Raising a 2-RDM bound without knowing the answer: 8 electrons in 7 orbitals of the cation C=C=C[SH2+] with its C3–S bond stretched to 3.35 Å

The cation C₃H₅S⁺ (SMILES C=C=C[SH2+], with its heavy atoms numbered from the left), with its C3–S bond stretched from 1.81 to 3.35 Å. Bond lengths in Å: C2–C3 1.30; S–H8 1.36. We keep 8 electrons in 7 localized RHF/6-31G orbitals, and freeze the other 30. Filled in the mean field: 1 = σ(S–H8), 2 = sp(S), 3 = p(S), 4 = π(C2–C3). Empty: 5 = π*(C2–C3), 6 = π*′(C2–C3), 7 = σ*(S–H8).

H = Σ h_pq E_pq + ½ Σ (pq|rs)(E_pq E_rs − δ_qr E_ps), where E_pq = a_p†a_q + b_p†b_q, and a and b annihilate up and down electrons. Our bounds are for this finite model, defined by these rounded integrals, with h_pq = h_qp, (pq|rs) = (qp|rs) = (rs|pq) and all others zero. Repulsion integrals under 4 were replaced by their mean field. All energies are in millihartree.
h11 = −3160, h22 = −3199, h33 = −2820, h44 = −1998, h55 = −2008, h66 = −1596, h77 = −2425, h12 = −224, h13 = 11, h14 = 2, h15 = 10, h17 = −245, h23 = 26, h24 = −1, h25 = 64, h27 = −87, h34 = −2, h35 = −136, h46 = 123, h56 = 5, h57 = 5, h67 = −3
(11|11) = 596, (11|22) = 370, (11|33) = 378, (11|44) = 134, (11|55) = 163, (11|66) = 129, (11|77) = 537, (22|22) = 574, (22|33) = 438, (22|44) = 147, (22|55) = 185, (22|66) = 141, (22|77) = 377, (33|33) = 438, (33|44) = 158, (33|55) = 199, (33|66) = 152, (33|77) = 361, (44|44) = 474, (44|55) = 442, (44|66) = 473, (44|77) = 133, (55|55) = 549, (55|66) = 436, (55|77) = 161, (66|66) = 516, (66|77) = 128, (77|77) = 531
(12|12) = 25, (13|13) = 25, (17|17) = 141, (23|23) = 76, (25|25) = 6, (27|27) = 44, (35|35) = 23, (37|37) = 17, (45|45) = 18, (46|46) = 139, (56|56) = 19
(11|12) = 35, (11|17) = −47, (11|25) = −13, (11|27) = 60, (11|35) = 47, (11|46) = −14, (22|17) = 93, (22|23) = 7, (22|25) = −26, (22|27) = −23, (22|35) = 55, (22|46) = −18, (33|12) = 19, (33|17) = 70, (33|23) = 8, (33|25) = −13, (33|27) = 9, (33|35) = 51, (33|46) = −19, (44|13) = −6, (44|15) = −5, (44|17) = 7, (44|23) = −21, (44|25) = 10, (44|35) = −50, (44|46) = −23, (55|13) = −7, (55|15) = −6, (55|17) = 13, (55|23) = −28, (55|25) = 12, (55|35) = −62, (55|45) = −5, (55|46) = −73, (66|13) = −5, (66|15) = −5, (66|17) = 6, (66|23) = −19, (66|25) = 10, (66|35) = −49, (66|46) = 31, (77|12) = 16, (77|17) = −67, (77|23) = 5, (77|25) = −13, (77|27) = 41, (77|35) = 44, (77|46) = −13
(12|17) = 14, (12|27) = 29, (12|35) = 4, (13|15) = 6, (13|23) = 22, (13|25) = 4, (13|37) = 18, (13|57) = 4, (15|23) = 6, (15|37) = 4, (17|25) = −5, (17|27) = −16, (17|35) = 13, (23|25) = 14, (23|35) = 6, (23|37) = 14, (23|46) = 5, (23|57) = 4, (25|35) = −6, (35|46) = 11, (37|57) = 4, (45|46) = 5, (45|56) = −12

We want a good lower bound on the energy E of the lowest singlet, and will compare with a trial state only at the end. The variational 2-RDM (two-electron reduced density matrix) lower bound, or bootstrap, is a semidefinite program. Its unknowns are the one- and two-body moments (expectation values), and it minimizes ⟨H⟩ under conditions that the true state meets. The moments that it finds, the minimizer, need not be those of any state. They can be taken real, and averaged over spin rotations. We start with the sum rules ⟨N⟩ = 8, ⟨E_pq N⟩ = 8⟨E_pq⟩ and ⟨S²⟩ = 0, and with ⟨O†O⟩ ≥ 0 for every O that removes two electrons (the P condition), adds two (Q) or moves one (G). At each step we try further conditions, going on to larger ones, up to a limit, if none gains much. We shortlist them by their results, and from that list keep the cheapest that gains at least half as much as the best.

For orbital 1, say, α1 = a1†a1, β1 = b1†b1, α1′ = 1 − α1, n1 = E11, m1 = 2 − n1, S1 is its spin, and z1, s1 and d1 project on zero, single and double occupation. Numbers are computed in floating point unless they are called proved. Proved bounds are rounded outwards. Unproved energies and gains can be off by 1 in their last digit, as we round them so that they add up. Working uses the printed numbers, an expectation value given without working uses the unrounded moments, and a 0 may be a small number rounded.

Step 1. P, Q and G give −14069.768. We show a few of the moments, rounded, in units of 10⁻⁴.
moment | meaning | minimizer
m4 | holes in π(C2–C3) | 635
n6 | electrons in π*′(C2–C3) | 612
n7 | electrons in σ*(S–H8) | 304
m4n6 | holes in π(C2–C3) times electrons in π*′(C2–C3) | 1206
m1n7 | holes in σ(S–H8) times electrons in σ*(S–H8) | 520
m4n7 | holes in π(C2–C3) times electrons in σ*(S–H8) | 269
S3·S5 | spin correlation of p(S) and π*(C2–C3) | −14
S1·S2 | spin correlation of σ(S–H8) and sp(S) | −12
S4·S6 | spin correlation of π(C2–C3) and π*′(C2–C3) | −12
E64² | a pair from π(C2–C3) to π*′(C2–C3) | −3372
E71² | a pair from σ(S–H8) to σ*(S–H8) | −2158
E53² | a pair from p(S) to π*(C2–C3) | −816

Erdahl's T1 condition is ⟨O†O + OO†⟩ ≥ 0 for any sum O of products of three annihilators. The three-body terms cancel. T2 is like T1, but for products of a creator followed by two annihilators. The negative eigenvalues of the whole T1 matrix, over spin orbitals, add up to −391 in those units, with most weight on products of the orbitals 456 (21%), 137 (12%), 356 (10%) and 147 (7%). Those of T2 add up to −2159, led by 4†35 (5%), 5†17 (4%), 4†46 (4%) and 3†46 (4%).

To find the numbered tests, we scan thousands of simple inequalities at the minimizer, and pick a few that it breaks, favouring short ones with a large estimated gain.

(1) An odd number of electrons in π(C2–C3), π*(C2–C3) and π*′(C2–C3) leaves a net spin. With Y = m4 − n5 − n6 + 1 and T = S4 + S5 + S6, Y + 2Tz is odd, so its square is at least 1, and averaging over rotations gives 3Y² + 4T² ≥ 3.
⟨Y²⟩ = ⟨1 + 3 m4 − n5 − n6 + 2 z4 + 2 d5 + 2 d6 − 2 m4n5 − 2 m4n6 + 2 n5n6⟩ = 10000 + 3(635) − 95 − 612 + 2(309) + 2(36) + 2(296) − 2(105) − 2(1206) + 2(24) = 9906
⟨T²⟩ = ⟨¾ s4 + ¾ s5 + ¾ s6 + 2 S4·S5 + 2 S4·S6 + 2 S5·S6⟩ = ¾(16) + ¾(22) + ¾(20) + 2(2) + 2(−12) + 2(−4) = 15.5
⟨3Y² + 4T² − 3⟩ = 3(9906) + 4(15.5) − 30000 = −220, which is impossible.

(2) This tests the spins and occupations of π(C2–C3), π*(C2–C3) and π*′(C2–C3) with the T1 operators u = a4a5b6 and v = b4a5a6, writing (u,v) for ⟨u†v + vu†⟩.
(u,u) = ⟨α4α5β6 + α4′α5′β6′⟩ = ⟨½ m4 − ¼ m4n5 − ¼ m4n6 + ¼ n5n6 + ⅓ S4·S5 − ⅓ S4·S6 − ⅓ S5·S6⟩ = ½(635) − ¼(105) − ¼(1206) + ¼(24) + ⅓(2) − ⅓(−12) − ⅓(−4) = 1.75
(v,v) = ⟨β4α5α6 + β4′α5′α6′⟩ = ⟨½ m4 − ¼ m4n5 − ¼ m4n6 + ¼ n5n6 − ⅓ S4·S5 − ⅓ S4·S6 + ⅓ S5·S6⟩ = ½(635) − ¼(105) − ¼(1206) + ¼(24) − ⅓(2) − ⅓(−12) + ⅓(−4) = −2.25, which is already impossible
(u,v) = ⟨−a4†b6†b4a6⟩ = ⟨⅔ S4·S6⟩ = ⅔(−12) = −8
For O = u + v, (O,O) = 1.75 + (−2.25) + 2(−8) = −16.5, which is impossible.

Braces limit O to some orbitals. Three sets in braces give the orbitals for each of O's three factors. Doublet or quartet limits O to that spin. We can ask that a few orbitals have a positive reduced density matrix, with only the electron numbers and spins that the other orbitals can complete. Its higher moments are new unknowns, shared with any other condition on those orbitals.
A condition's cost is its number of Lagrange multipliers: one for an equation or inequality, and r(r + 1)/2 for each spin block with r rows, which makes 3724 for P, Q and G. Its least eigenvalue is that of its matrix at the current minimizer, in the moments' units, with a row for each distinct product of operators. Its gain is the rise in the bound when we add it and solve again. A density matrix has a row for each allowed state. Higher moments are chosen to make the least eigenvalue as large as possible, even where kept conditions share them.
To search for good orbitals for a type of condition, we estimate the gains of many choices, solve with up to three of the most promising, and list the best. Other candidates may just take the orbitals of a numbered test. In all we solve with 15 conditions, and list 8.
condition | cost | least eigenvalue | gain
(1) alone | 1 | – | 0.355
(2) alone | 1 | – | 0.328
(2) with any coefficients | 3 | −9.1 | 0.328
density matrix of {4,5,6} | 105 | −0.74 | 0.624
T1 on {4,5}{2,5,6}{3,4,5} | 259 | −12 | 0.582
quartet T2 on {1,3,5,7} | 300 | −7.5 | 0.208
density matrices of {3,4,5}, {3,4,6} and {4,5,6} | 315 | −1.8 | 0.786
quartet T2 on {2,3,4,6,7}†{3,5,6}{4,5,6} | 465 | −16 | 0.256
We keep the density matrix of {4,5,6}, and the bound rises to −14069.144.

Step 2. From here on we mostly pick moments that have changed a lot, or that a test below depends on.
moment | meaning | last minimizer | minimizer
m3 | holes in p(S) | 72 | 49
n7 | electrons in σ*(S–H8) | 304 | 305
m1m4 | holes in σ(S–H8) times holes in π(C2–C3) | 208 | 277
S3·S7 | spin correlation of p(S) and σ*(S–H8) | 4 | 7
E65² | a pair from π*(C2–C3) to π*′(C2–C3) | 135 | 108

The negative eigenvalues of T1 add up to −208, led by 356 (16%), 447 (13%), 137 (7%) and 456 (6%). Those of T2 add up to −1622, led by 6†46 (6%), 7†17 (5%), 4†46 (5%) and 4†36 (3%).

(3) W = 3 S3·S5 − 5 S3·S7 vanishes unless p(S) has an unpaired electron. If only orbital 5 has one too, W ≥ −9/4, and if only 7 has, W ≥ −5/4. If both have, W is −½ in the quartet and −3 or 4 in the doublets. So W ≥ −3 s3.
⟨3 s3 + 3 S3·S5 − 5 S3·S7⟩ = 3(20) + 3(−15) − 5(7) = −20, which is impossible.

(4) This tests the spins and occupations of p(S), π*(C2–C3) and σ*(S–H8) with the T2 operators u = b3†a3a5 and v = b7†a5a7.
(u,u) = ⟨α3β3′α5 + α3′β3α5′⟩ = ⟨½ m3 − z3 + ⅔ S3·S5⟩ = ½(49) − 15 + ⅔(−15) = −0.5, which is already impossible
(v,v) = ⟨α5α7β7′ + α5′α7′β7⟩ = ⟨½ n7 − d7 + ⅔ S5·S7⟩ = ½(305) − 146 + ⅔(−10) ≈ −0.2, which is already impossible
(u,v) = ⟨a3†b7†b3a7⟩ = ⟨−⅔ S3·S7⟩ = −⅔(7) ≈ −4.7
For O = u + v, (O,O) = −0.5 + (−0.2) + 2(−4.7) = −10.1, which is impossible.

(5) The spin of p(S) can couple to σ*(S–H8) only while that holds one electron, and S3·S7 is −¾ in a singlet and ¼ in a triplet. So S3·S7 ≤ ¼ s7.
⟨¼ s7 − S3·S7⟩ = ¼(12) − 7 = −4, which is impossible.

T2′ extends T2 by letting each of its two squares add its own single annihilators, on any of the same orbitals, to O.
We solve with 31 conditions, and list 12. From a long list like this one we also drop some at random, but never the best of all.
condition | cost | least eigenvalue | gain
(5) alone | 1 | – | 0.042
(3) alone | 1 | – | 0.037
(5) for every choice of orbitals | 42 | – | 0.042
density matrix of {3,5,7} | 105 | −0.55 | 0.189
(3) for every choice of orbitals | 210 | – | 0.040
density matrices of {3,4,5}, {3,4,6} and {4,5,6} | 315 | −0.62 | 0.162
T1 on {1,2,3,5,7} | 875 | −7.8 | 0.191
density matrix of {1,3,5,7} | 902 | −0.24 | 0.308
density matrices of {1,2,3,7} and {1,3,5,7} | 1804 | −0.26 | 0.548
T2′ on {1,2,3}†{1,5,7}{2,3,7} | 2191 | −8.5 | 0.198
T1 on {1,2,3,4,5,7} | 2695 | −9.9 | 0.272
T2′ on {1,3,5,7}†{3,5,7}{1,2,3,5,7} | 5131 | −15 | 0.291
We keep the density matrix of {1,3,5,7}, and the bound rises to −14068.836.

Step 3.
moment | meaning | last minimizer | minimizer
m1n5 | holes in σ(S–H8) times electrons in π*(C2–C3) | 51 | 22
n5n7 | electrons in π*(C2–C3) times electrons in σ*(S–H8) | 85 | 47
S1·S5 | spin correlation of σ(S–H8) and π*(C2–C3) | 5 | −1
E64² | a pair from π(C2–C3) to π*′(C2–C3) | −3372 | −3373
E64E35 | electrons from π(C2–C3) to π*′(C2–C3) and from π*(C2–C3) to p(S) | 111 | 104

The negative eigenvalues of T1 add up to −201, led by 356 (15%), 147 (10%), 456 (8%) and 366 (8%). Those of T2 add up to −1374, led by 6†46 (8%), 4†36 (6%), 4†46 (6%) and 4†16 (5%).

We solve with 11 conditions, and list 8.
condition | cost | least eigenvalue | gain
density matrix of {1,2,3,7} | 902 | −0.08 | 0.240
density matrices of {1,2,3,7} and {1,3,5,7} | 1804 | −0.13 | 0.240
quartet T2 on {1,2,3,5}†{1,3,4,5,6,7}{2,3,4,5,6,7} | 3570 | −5.0 | 0.069
quartet T2 on {1,2,3,4,5,7} | 4095 | −6.3 | 0.088
quartet T2 on {1,2,3,4,5,6,7}†{1,4,5,6,7}{3,4,5,6,7} | 5565 | −21 | 0.034
all of T1 | 6958 | −17 | 0.126
T2′ on {1,3,4,5}†{4,5,6,7}{1,3,4,5,6} | 10912 | −71 | 0.010
T2′ on {2,3,5,7}†{1,3,4,5,6,7}{1,2,3,4,5,6,7} | 24891 | −11 | 0.102
We keep the density matrix of {1,2,3,7}, and the bound rises to −14068.596.

Step 4.
moment | meaning | last minimizer | minimizer
m4 | holes in π(C2–C3) | 637 | 627
n5 | electrons in π*(C2–C3) | 66 | 51
m3m4 | holes in p(S) times holes in π(C2–C3) | 40 | 27
S4·S7 | spin correlation of π(C2–C3) and σ*(S–H8) | −5 | 1
E64² | a pair from π(C2–C3) to π*′(C2–C3) | −3373 | −3376

The negative eigenvalues of T1 add up to −197, led by 356 (15%), 147 (12%), 366 (11%) and 166 (8%).

(6) This tests the amplitude for moving an electron from p(S) to π*(C2–C3) with the T1 operators u = a4a5a6 and v = a3a4a6.
(u,u) = ⟨α4α5α6 + α4′α5′α6′⟩ = ⟨½ m4 − ¼ m4n5 − ¼ m4n6 + ¼ n5n6 + ⅓ S4·S5 + ⅓ S4·S6 + ⅓ S5·S6⟩ = ½(627) − ¼(54) − ¼(1196) + ¼(12) + ⅓(0) + ⅓(−11) + ⅓(−1) = 0
(v,v) = ⟨α3α4α6 + α3′α4′α6′⟩ = ⟨½ n6 + ¼ m3m4 − ¼ m3n6 − ¼ m4n6 + ⅓ S3·S4 + ⅓ S3·S6 + ⅓ S4·S6⟩ = ½(606) + ¼(27) − ¼(26) − ¼(1196) + ⅓(0) + ⅓(0) + ⅓(−11) ≈ 0.6
(u,v) = ⟨a5†a3α4′ − a5†a3α6⟩ = ⟨⅙ E53m4 − ⅙ E53n6 + ⅙ E54E43 + ⅙ E63E56⟩ = ⅙(−29) − ⅙(−26) + ⅙(−14) + ⅙(13) ≈ −0.7
For O = 3u + 2v, (O,O) = 9(0) + 4(0.6) + 12(−0.7) = −6, which is impossible.

We solve with 7 conditions, and list 6.
condition | cost | least eigenvalue | gain
(6) alone | 1 | – | 0.007
T1 on {3,4,5,6} | 220 | −3.6 | 0.016
density matrices of {1,4,6}, {1,4,7}, {3,4,6} and {4,6,7} | 420 | −4.8 | 0.007
density matrix of {3,4,5,6} | 902 | −0.16 | 0.060
density matrices of {1,2,3,7} and {1,3,5,7} | 1804 | 0 | 0.000
all of T1 | 6958 | −20 | 0.064
The last addition has cut the gain of the density matrices of {1,2,3,7} and {1,3,5,7} from 0.240 to 0.000. We keep the density matrix of {3,4,5,6}, and the bound rises to −14068.536.

We stop here, as the conditions' gains have become small next to their total so far.

How much is still missing? The bound has risen by 1.232, while the sum of T2's negative eigenvalues, in units of 10⁻³, has gone from −216 to −164. But that sum can't see what T2 itself misses, so a small one doesn't mean a small gap. To know, we need an upper bound.
A configuration lists the number of electrons in each orbital. The upper bound comes from a trial state, here the lowest singlet eigenvector, at −14068.437. Its main configurations, with their weights rounded down, are 2222000 95.2%, 2220020 2.8%, 0222002 1.1%, 1122002 0.15%, 2220200 0.09%, 2221010 0.08%. So the gap was 1.331 and is now 0.099, with 93% of it closed.

These four additions cost 2811. Leaving out each addition in turn would lose 0.000, 0.061, 0.107 and 0.060. So the density matrix of {4,5,6} could now be dropped. For comparison, P, Q and G would leave 0.364 with all of T1 at a cost of 6958, or 0.010 with all of T2′ at a cost of 74781.

For the conditions that we kept, the Lagrange multipliers write H as a constant plus terms with nonnegative expectation values (a sum-of-squares certificate, too long to print). Rounding them and the trial state, checking in exact arithmetic and rounding the result outwards proves −14068.537 ≤ E ≤ −14068.436.
Evaluating the certificate in the trial state shows where the remaining gap is, rounded so as to add up: 0.003 in P, 0.019 in Q, 0.063 in G, 0.006 in the density matrix of {1,3,5,7}, 0.003 in the density matrix of {1,2,3,7} and 0.005 in the density matrix of {3,4,5,6}. The other condition has under 0.001.